Ranking five arrangements of Li₂He⁶⁺ at R = 0.6 bohr

Two electrons move in the continuum around fixed charges Z = 3, 3 and 2. In atomic units Ĥ is the sum of h = −∇²/2 − ΣZ/r for each electron and the Coulomb energies among the electrons and among the centres. With R = 0.6, the shapes are:
(a) Li(1), He and Li(2) lie on a line in that order, with spacing R (D∞h)
(b) Li(1), Li(2) and He lie on a line in that order, with spacing R (C∞v)
(c) Li(1) and Li(2) are each a distance R from He, at an angle of 90° (C2v, in the yz plane)
(d) Li(1) and Li(2) are each a distance R from He, at an angle of 120° (C2v, in the yz plane)
(e) Li(1), Li(2) and He form an equilateral triangle of side R (C2v, in the yz plane)
How are their lowest singlets and triplets ordered?

Bounds are rounded outwards (lower ones down, upper ones up). Widths come from the printed bounds.

Each shape's own Coulomb energy, and certified bounds on its lowest one-electron levels, are:

shape | centres' energy | lower bounds on the levels of h
(a) | 2·6/0.6 + 9/1.2 = 27.5 | 1σg −11.773, 1σu −9.313, 1πu −5.567
(b) | 6/0.6 + 9/0.6 + 6/1.2 = 30 | 1σ −12.971, 2σ −8.902, 1π −5.833
(c) | 2·6/0.6 + 9/0.8485 ≈ 30.607 | 1a₁ −12.875, 1b₂ −9.154, 2a₁ −6.902
(d) | 2·6/0.6 + 9/1.039 ≈ 28.66 | 1a₁ −12.208, 1b₂ −9.298, 2a₁ −6.317
(e) | 2·6/0.6 + 9/0.6 = 35 | 1a₁ −14.180, 1b₂ −8.673, 2a₁ −7.633

The electrons' repulsion is positive, so filling those levels gives a lower bound, called bare. Bazley's bound restores part of the repulsion, by the Cauchy–Schwarz inequality 1/r₁₂ ≥ (Q r₁₂ Q)⁻¹ on a set Q of orbital pairs. Correlated Gaussians give the upper bound. If that lies below Bazley's bound ρ on the next level of the same symmetry (or a later one, if several are treated together), their residual, weighted by the inverse kinetic energy, gives a third lower bound (Temple and Lehmann). The lowest singlet has no node and so is totally symmetric, while for other spins the lower bounds are taken over every symmetry and Gaussians are tried in the likeliest. The leading configurations' weights are uncertified. Energies below include the centres' own, unrounded. Each enclosure's width is divided by the difference between the table's highest and lowest upper bounds, and braces group overlapping enclosures.

singlet | lowest found | bare | Bazley | best enclosure | width
(a) | ¹Σg⁺ (1σg)² 98% | 3.954 | 5.533 | [5.61045669, 5.61046480] | 0.00026%
(b) | ¹Σ⁺ (1σ)² 99% | 4.058 | 5.931 | [6.0439027, 6.0439631] | 0.0019%
(c) | ¹A₁ (1a₁)² 99% | 4.856 | 6.601 | [6.7078256, 6.7078408] | 0.00049%
(d) | ¹A₁ (1a₁)² 98% | 4.244 | 5.888 | [5.9888826, 5.9888980] | 0.00050%
(e) | ¹A₁ (1a₁)² 99% | 6.640 | 8.597 | [8.7166438, 8.7166584] | 0.00047%

So (a) < (d) < (b) < (c) < (e), with (a) the lowest of these by at least 0.37841780. Of 10 comparisons with the upper bounds, the bare bounds settle 3, Bazley's 9 and the best 10. Without the centres' energy the order is (e) < (b) < (c) < (d) < (a).

triplet | lowest found | bare | Bazley | best enclosure | width
(a) | ³Σu⁺ 1σg 1σu over 99% | 6.414 | 7.433 | [7.44491496, 7.44492110] | 0.00010%
(b) | ³Σ⁺ 1σ 2σ over 99% | 8.127 | 9.297 | [9.317256, 9.317363] | 0.0018%
(c) | ³B₂ 1a₁ 1b₂ over 99% | 8.577 | 9.744 | [9.7787017, 9.7787230] | 0.00035%
(d) | ³B₂ 1a₁ 1b₂ over 99% | 7.154 | 8.235 | [8.2745113, 8.2745272] | 0.00026%
(e) | ³B₂ 1a₁ 1b₂ over 99% | 12.147 | 13.443 | [13.4699485, 13.4700028] | 0.00090%

So (a) < (d) < (b) < (c) < (e), with (a) the lowest of these by at least 0.82959020. Of 10 comparisons with the upper bounds, the bare bounds settle 7, Bazley's 10 and the best 10. Without the centres' energy the order is (e) < (c) < (b) < (d) < (a).